One proton and eight neutrons in the 0h11/2 shell with a Gaussian force: bounds on the lowest I = 13/2, T = 7/2 level

One proton and eight neutrons occupy one j = 11/2 orbit, a finite basis of 24 states. In MeV,
H = −2 n₀ − 1.5 n₁ − 1.5 n₂ − 1.33 n₃ − 0.92 n₄ − 1.12 n₅ − 0.56 n₆ − 1.04 n₇ − 0.36 n₈ − 1.21 n₉ − 0.25 n₁₀ − 2.74 n₁₁,
where n_J counts the pairs of angular momentum J = 0, …, 11 (isospin 1 for even J, 0 for odd). The pair energies come, scaled and rounded, from an attraction ∝ exp(−r²/μ²) that acts only in even partial waves, with μ = 1.5 in units of the oscillator length. Bound E, the lowest of the 27 levels with total spin I = 13/2 and isospin T = 7/2.

Bounds are rounded outwards (lower ones down, upper ones up), and the certificate's collected terms down. Gaps and percentages come from the printed numbers.

⟨H⟩ depends only on the mean n_J ≥ 0, so minimizing it under any conditions that every state obeys bounds E from below. There are 9·8/2 = 36 pairs, so E ≥ 36·(−2.74) = −98.64. Written as a sum over pairs, T² fixes Y = n₀ + n₂ + n₄ + n₆ + n₈ + n₁₀ at T(T + 1)/2 + 3·9·7/8 = 63/2. Likewise I² fixes X = 2 n₁ + 6 n₂ + 12 n₃ + 20 n₄ + 30 n₅ + 42 n₆ + 56 n₇ + 72 n₈ + 90 n₉ + 110 n₁₀ + 132 n₁₁ at I(I + 1) + 9·7·j(j + 1) = 195/4 + 9009/4 = 2301. These sum rules give −48.18, at n₀ = 879/55, n₁₀ ≈ 15.52 and n₁₁ = 9/2.

The square of the rank-k multipole operator (k = 2, …, 11) can't be negative. Recoupled into pairs, it is G_k = 9 + 2 Σ R_k(J) n_J ≥ 0, with R_k(J) = −12(−1)^J{11/2 11/2 J; 11/2 11/2 k} (a 6j symbol). The isovector one (k ≥ 1) is G′_k = 27 + 2 (Σ_(J even) − 3 Σ_(J odd)) R_k(J) n_J ≥ 0. The SO(5) quasi-spin Casimir gives n₀ = [(9 − v)(21 − v)/4 + t(t + 1) − 63/4]/12 at seniority v and reduced isospin t. State counting allows (v, t) = (3, 3/2), (3, 1/2), (5, 5/2) and (5, 3/2), with n₀ = 5/4, 1, 3/4 and 1/3, so 1/3 ≤ n₀ ≤ 5/4.

Of these 23 inequalities the minimum violates twelve. Each step imposes the violated one that raises the bound most. Only the closest runners-up are named, and bounds come from the unrounded minima.
1. G₁₁ = 9 − (1352078 n₀ − 1144066 n₁ + 817190 n₂ − 490314 n₃ + 245157 n₄ − 100947 n₅ + 33649 n₆ − 8855 n₇ + 1771 n₈ − 253 n₉ + 23 n₁₀ − n₁₁)/676039 is −23.0 there. Imposing G₁₁ ≥ 0 gives E ≥ −34.45, at n₂ ≈ 2.43, n₄ ≈ 16.73, n₁₀ ≈ 12.34 and n₁₁ = 9/2. In its place, G₃ (which was −33) would give −37.88, G′₃ (which was −28) would give −39.42 and G₅ (which was −33) would give −41.38.
2. G′₁ = 27 − (286 n₀ − 834 n₁ + 262 n₂ − 714 n₃ + 206 n₄ − 498 n₅ + 118 n₆ − 186 n₇ − 2 n₈ + 222 n₉ − 154 n₁₀ + 726 n₁₁)/143 is −11.1 there. Imposing G′₁ ≥ 0 gives E ≥ −33.79, at n₁ ≈ 0.763, n₂ ≈ 4.57, n₄ ≈ 13.15, n₁₀ ≈ 13.78 and n₁₁ ≈ 3.74. In its place, G₄ (which was −14) would give −33.85, G₁₀ (which was −7.3) would give −34.02 and G′₄ (which was −2.8) would give −34.33.
3. G₄ = 9 + (6006 n₀ + 4326 n₁ + 1614 n₂ − 1058 n₃ − 2593 n₄ − 2345 n₅ − 525 n₆ + 1659 n₇ + 2373 n₈ + 333 n₉ − 2871 n₁₀ + 1089 n₁₁)/3003 is −10.6 there. Imposing G₄ ≥ 0 gives E ≥ −33.34, at n₁ ≈ 0.763, n₂ ≈ 5.59, n₄ ≈ 9.69, n₈ ≈ 5.39, n₁₀ ≈ 10.83 and n₁₁ ≈ 3.74. In its place, G₁₀ (which was −4.9) would give −33.62.
4. G₃ = 9 − (6006 n₀ + 4998 n₁ + 3198 n₂ + 1006 n₃ − 1058 n₄ − 2450 n₅ − 2730 n₆ − 1722 n₇ + 294 n₈ + 2358 n₉ + 2574 n₁₀ − 2178 n₁₁)/3003 is −1.91 there. Imposing G₃ ≥ 0 gives E ≥ −33.32, at n₀ ≈ 2.8911, n₁ ≈ 0.76298, n₄ ≈ 12.2933, n₆ ≈ 0.76569, n₈ ≈ 4.7981, n₁₀ ≈ 10.7518 and n₁₁ ≈ 3.7370. In its place, G₁₀ (which was −1.9) would give −33.34.
5. Imposing n₀ ≤ 5/4 gives E ≥ −33.30, at n₀ = 5/4, n₁ ≈ 0.763, n₂ ≈ 3.62, n₄ ≈ 8.99, n₆ ≈ 2.86, n₈ ≈ 3.72, n₁₀ ≈ 11.06 and n₁₁ ≈ 3.74. In its place, G₇ (which was −8.6) would give −33.30.
Now all 23 hold. For a certificate, subtract the conditions with rounded multipliers, collect terms, and give all 36 pairs the lowest coefficient:
H ≥ H − 0.6061 G₁₁ − 0.06666 G′₁ − 0.04272 G₄ − 0.03512 G₃ − 0.01702 (5/4 − n₀) − 2.272 (Y − 63/2) − 0.003654 (X − 2301)
≥ 71.9992 − 2.9247 n₀ − 2.9249 n₁ − 2.9248 n₂ − 2.1195 n₃ − 2.9248 n₄ − 1.5476 n₅ − 2.9248 n₆ − 1.3831 n₇ − 2.9248 n₈ − 1.4128 n₉ − 2.9248 n₁₀ − 2.9249 n₁₁
≥ 71.9992 − 36·2.9249 ≥ −33.30.
Leaving out one group at a time, the linear program falls to −37.31 without the odd-rank G_k, to −33.78 without the G′_k, to −33.64 without the even-rank G_k and by just 0.004 (before rounding) without seniority.

Trial states in this sector bound E from above. One of greatest G₂, with n_J ≈ 0.69, 0.32, 3.45, 0.36, 4.85, 0.96, 5.75, 0.39, 6.72, 0.70, 10.04, 1.78, gives E ≤ −27.30. The best I = 13/2, T = 7/2 vector in 224 determinants (60 ms), with n_J ≈ 0.85, 0.28, 3.41, 0.44, 4.49, 0.81, 5.87, 0.48, 7.10, 0.70, 9.78, 1.80, gives E ≤ −27.41. The best vector's excess of 5.89 MeV over −33.30 comes from the certificate's terms (multiplier times value in the unrounded state), led by 0.6061·2.17 for G₁₁ (22%), 1.3773·0.805 for n₅ (19%), 1.5121·0.698 for n₉ (18%), 0.06666·15.4 for G′₁ (17%) and 1.5418·0.475 for n₇ (12%).

For O of the form a†a†a† (T1) or a†a†a (T2), the three-body terms of O†O + OO† ≥ 0 cancel, which leaves 61 matrix conditions on the n_J, of size ≤ 12. Step 5 violates 20, above all T2 at rank 11/2 and isospin 1/2. That one implies −18 n₀ + 95 n₁ − 28 n₂ + 122 n₃ − 23 n₄ + 78 n₅ + 2 n₆ + 31 n₇ + 12 n₈ − 9 n₉ + 18 n₁₀ − 42 n₁₁ ≥ 0, where step 5 has −166, and this cut alone gives −32.26. With all 61, a minimum (uncertified) has n_J ≈ 1.06, 0.32, 4.39, 1.04, 4.41, 0.18, 5.64, 0.00, 5.68, 0.10, 10.32, 2.86.
conditions | E ≥ | gap | time
sum rules | −48.18 | 784% | <1 ms
linear program | −33.30 | 222% | 6 ms
+ T1 | −33.24 | 220% | 50 ms
+ T2 | −30.57 | 119% | 0.1 s
Gaps to the upper bound are shares of the 2.65 MeV of binding below −24.76, the mean energy of all T = 7/2 states. So −30.57 ≤ E ≤ −27.41 MeV, with the lower bound from the T2 row, whose own certificate isn't printed.

Adding ⟨H⟩ ≤ −27.41 and extremizing each n_J encloses its mean in the true lowest state.
J | linear program | + T1, T2
0 | 0.33 to 1.25 | 0.33 to 1.25
1 | 0.00 to 2.47 | 0.00 to 1.64
2 | 0.00 to 6.78 | 1.23 to 5.35
3 | 0.00 to 2.82 | 0.00 to 2.31
4 | 0.42 to 10.31 | 2.09 to 8.10
5 | 0.00 to 3.08 | 0.00 to 2.24
6 | 0.16 to 12.83 | 3.49 to 9.72
7 | 0.00 to 3.14 | 0.00 to 2.36
8 | 1.43 to 15.60 | 4.75 to 13.05
9 | 0.00 to 3.63 | 0.00 to 2.31
10 | 3.10 to 12.71 | 6.02 to 11.14
11 | 0.85 to 3.74 | 1.35 to 2.93